The spin of seven strongly repelling electrons on a sawtooth ring of 4 triangles

The eight sites have one orbital each, and the 12 bonds are 1–2–3–4, 1–4, 1–5, 1–6, 2–5, 2–7, 3–7, 3–8, 4–6 and 4–8. The Hamiltonian is H = −t Σ hᵢⱼ + U Σ nᵢ↑nᵢ↓, where hᵢⱼ = Σσ (c†ᵢσ cⱼσ + h.c.) hops along a bond. Here t = −1, so energies are in units of |t|.

This finite Hubbard model holds seven electrons, and E(S) is its lowest energy with total spin S. Which spin does the ground state have at large U, and from which U on can that be proved?

Each U that suffices for the proof is rounded up, and any U up to which a trial state wins is rounded down. Ratios come from the printed numbers.

The one-electron levels are −2, −1.4142 (twice), −1.2361, 0, 1.4142 (twice) and 3.2361. The fully polarized state fills the lowest seven, for an energy of −3.2361 at any U. There is one hole, and the product of the matrix elements −t is positive around every loop, so Nagaoka's theorem puts that state among the lowest at U = ∞. Let T be the hopping, P project on states with no doubly occupied site, and Q = 1 − P. At U = ∞ only PTP is left.

S | multiplets in P | in Q | lowest of T | lowest of PTP
1/2 | 112 | 2240 | −10.8929 | −3.03275
3/2 | 112 | 1232 | −9.4787 | −3.11225
5/2 | 48 | 168 | −6.6503 | −3.17551
7/2 | 8 | 0 | −3.2361 | −3.23607

The octet wins at U = ∞, and since that state feels no repulsion, its energy E* ≈ −3.23607 is an upper bound at every U. For another spin, let γ be the height of PTP above E*, and κ the depth of T below E*, so that Q(H − E*)Q ≥ U − κ. With B = QTP, the Schur complement shows that this spin lies above E* once U > κ + ‖B(PTP − E*)⁻¹B†‖, and more crudely once U > κ + ‖B‖²/γ. For S = 1/2 the crude value is about 7.6568 + 27.00/0.20332. Keeping all of QHQ gives the exact U at which the spin passes E*. Each value is rounded up and verified (7.8 s in all), and covers every larger U.

S | κ | γ | ‖B‖² | U that suffices: crude | with the resolvent | with all of QHQ
1/2 | 7.6568 | 0.20332 | 27.00 | 141 | 68 | 59.9
3/2 | 6.2426 | 0.12382 | 22.01 | 185 | 64.9 | 58
5/2 | 3.4142 | 0.06056 | 13.74 | 231 | 56.2 | 52.1

So the ground state is an octet for every U ≥ 59.9. The crude test asks for 3.9 times that, and the resolvent for 1.14 times. The limit is set by S = 1/2, although S = 5/2 comes closer at U = ∞. A trial state with S = 1/2 beats E* at U = 59.8 and below. Uncertified values of E(S) − E*, for the spins that depend on U, are:

U | S = 1/2 | S = 3/2 | S = 5/2
2 | −4.990 | −4.209 | −2.227
5 | −2.735 | −2.387 | −1.178
10 | −1.340 | −1.153 | −0.475
20 | −0.534 | −0.425 | −0.135
50 | −0.051 | −0.021 | −0.003
100 | 0.096 | 0.055 | 0.029
200 | 0.154 | 0.092 | 0.045

Other electron numbers N < 8 go the same way.

N | E* | other S | κ | γ | ‖B‖² | U with the resolvent | with all of QHQ
2 | −3.4142 (S = 1) | 0 | 0.5858 | 0.1781 | 13.66 | 11.9 | 7.82
3 | −4.8284 (S = 3/2) | 1/2 | 0.5858 | 0.3368 | 14.74 | 6.39 | 2.52
4 | −6.0645 (S = 2) | 0 | 0.7639 | 0.4049 | 22.79 | 6.11 | 2.28
4 | the same | 1 | 0.7639 | 0.3732 | 15.61 | 5.87 | 2.11
5 | −6.0645 (S = 5/2) | 1/2 | 2.1781 | 0.3678 | 22.73 | 14.7 | 10.2
5 | the same | 3/2 | 2.0000 | 0.2177 | 15.62 | 15 | 10.7
6 | −5.2185 (S = 0) | 1 | 4.2602 | 0.0510 | 22.60 | 155 | 149
6 | the same | 2 | 2.8460 | 0.0984 | 14.89 | 74.4 | 70
6 | the same | 3 | −0.5682 | 0.5682 | 0.00 | 0 | 0